Certified bond orders and spin densities of a seven-site cluster with 16 bonds in the Hubbard model

The seven sites have one orbital each, and the 16 bonds are 1–2–…–7, 1–3, 1–4, 1–5, 1–6, 1–7, 3–6, 3–7, 4–6, 4–7 and 5–7. The Hamiltonian is H = −t Σ hᵢⱼ + U Σ nᵢ↑nᵢ↓, where hᵢⱼ = Σσ (c†ᵢσ cⱼσ + h.c.) hops along a bond. Here t = −1 and U = 2, so energies are in units of |t|.

Consider the lowest state of this finite lattice model with nine electrons and total spin S = Sᶻ = 1/2, or the equal mixture if there are several. We bound its expectation values of 12 local operators X, such as h₁₄, Sᶻ₅, n₂↑n₂↓ and S₁·S₂. A bond's order is ⟨hᵢⱼ⟩/2.

Bounds are rounded outwards (lower ones down, upper ones up). Ratios and percentages come from the printed numbers.

The one-electron levels are −1.882, −1.476, −1 (twice), −0.344, 0.864 and 4.839, so nine free electrons leave an open shell, with one in the orbital at −0.344. Site by site, the frontier orbital is (0.38, 0.38, −0.51, −0.19, 0.58, −0.19, −0.19) at −0.344. A Lanczos vector of spin 1/2 over 735 determinants shows that the lowest doublet has ⟨H⟩ ≤ −5.4015, against −5.1828 for the best determinant found, a correlation energy of 0.2187. So that doublet's ⟨X⟩ lies between the least and greatest values over all moments that obey its ceiling on ⟨H⟩, make ⟨A†B⟩ a positive semidefinite matrix, and have ⟨A†Z⟩ = 0 for Z = Σnᵢ − 9 and the total Sᶻ − 1/2 and S⁺. They are also invariant under the six permutations of the sites that preserve H. A and B run over 1, cᵢσ, nᵢ, nᵢ↑nᵢ↓, cᵢ↑cᵢ↓ and the spins Sᵢ and the families below, together with adjoints, spin-rotated images and i ↔ j.

level | added | moments | ⟨H⟩ ≥ | room under the ceiling | room/correlation energy | seconds for all X
1 | nᵢ↓cᵢ↑ on the 7 sites | 219 | −5.6703 | 0.2688 | 123% | 2.0
2 | Sᶻᵢcⱼ↑ + S⁻ᵢcⱼ↓ on the 16 bonds | 664 | −5.4889 | 0.0874 | 40% | 18
3 | Sᶻᵢcₖ↑ + S⁻ᵢcₖ↓ on the 5 pairs i, k two bonds apart; c†ᵢσ cⱼσ′ and cᵢσ cⱼσ′ on the 16 bonds; c†ⱼ↓cᵢ↑cᵢ↓ on the 16 bonds | 1767 | −5.4109 | 0.0094 | 4.3% | 170
4 | stationarity conditions, ⟨[H, A†B]⟩ = 0, true of any eigenstate, for A and B of the form cᵢ↑ or nᵢ↓cᵢ↑ | 1795 | −5.4102 | 0.0087 | 4.0% | 170

Each end of each interval on ⟨X⟩ has its own verified certificate.

X | free electrons | level 1 | level 2 | level 3 | level 4 | symmetry-averaged trial state
h₁₂ | −1.160 | [−1.65, −0.55] | [−1.51, −0.85] | [−1.344, −1.125] | [−1.265, −1.204] | −1.245
h₁₃ | −0.622 | [−1.24, 0.00] | [−1.03, −0.32] | [−0.815, −0.578] | [−0.731, −0.660] | −0.701
h₁₄ | −0.433 | [−0.72, −0.02] | [−0.53, −0.13] | [−0.377, −0.248] | [−0.335, −0.295] | −0.310
h₁₅ | −0.729 | [−1.22, 0.02] | [−0.98, −0.32] | [−0.773, −0.567] | [−0.696, −0.641] | −0.673
h₂₃ | −1.079 | [−1.53, −0.32] | [−1.38, −0.69] | [−1.196, −0.962] | [−1.106, −1.050] | −1.083
h₁₄ − h₁₂ | 0.727 | [−0.08, 1.49] | [0.40, 1.29] | [0.776, 1.068] | [0.876, 0.964] | 0.935
Sᶻ₂ | 0.071 | [−0.22, 0.35] | [−0.13, 0.21] | [−0.0227, 0.0537] | [0.0006, 0.0306] | 0.0118
Sᶻ₅ | 0.170 | [−0.14, 0.40] | [0.01, 0.34] | [0.163, 0.258] | [0.191, 0.226] | 0.213
n₂↑n₂↓ | 0.144 | [0.00, 0.43] | [0.05, 0.29] | [0.1189, 0.1946] | [0.1460, 0.1639] | 0.1555
n₄↑n₄↓ | 0.604 | [0.30, 0.65] | [0.471, 0.605] | [0.5287, 0.5663] | [0.5397, 0.5535] | 0.5483
S₁·S₂ | −0.118 | [−0.61, 0.61] | [−0.36, −0.06] | [−0.257, −0.161] | [−0.224, −0.190] | −0.209
S₁·S₄ | −0.016 | [−0.49, 0.34] | [−0.064, 0.027] | [−0.0118, 0.0042] | [−0.0092, 0.0010] | −0.0034

Level 2 proves that ⟨h₁₄⟩ > ⟨h₁₂⟩. Level 3 proves that the interaction lowers ⟨S₁·S₂⟩. Level 4 proves that the interaction raises ⟨n₂↑n₂↓⟩. Subtracting level 4's intervals of h₁₄ and h₁₂ would give [0.869, 0.970], 1.15 times as wide as bounding the difference itself. Stationarity narrows the intervals by 36% for S₁·S₄ up to 76% for n₂↑n₂↓.

A worse trial state raises the ceiling. At level 3 the interval for h₁₂ then grows like this:

ceiling raised by | room | interval | width/√room
0 | 0.0094 | [−1.344, −1.125] | 2.3
0.009 | 0.0184 | [−1.384, −1.079] | 2.2
0.03 | 0.0394 | [−1.448, −1.002] | 2.2
0.1 | 0.1094 | [−1.573, −0.834] | 2.2

From the first row to the third, the width goes as the room to the power 0.50, near the ½ expected if the least energy at fixed ⟨X⟩ is quadratic in ⟨X⟩.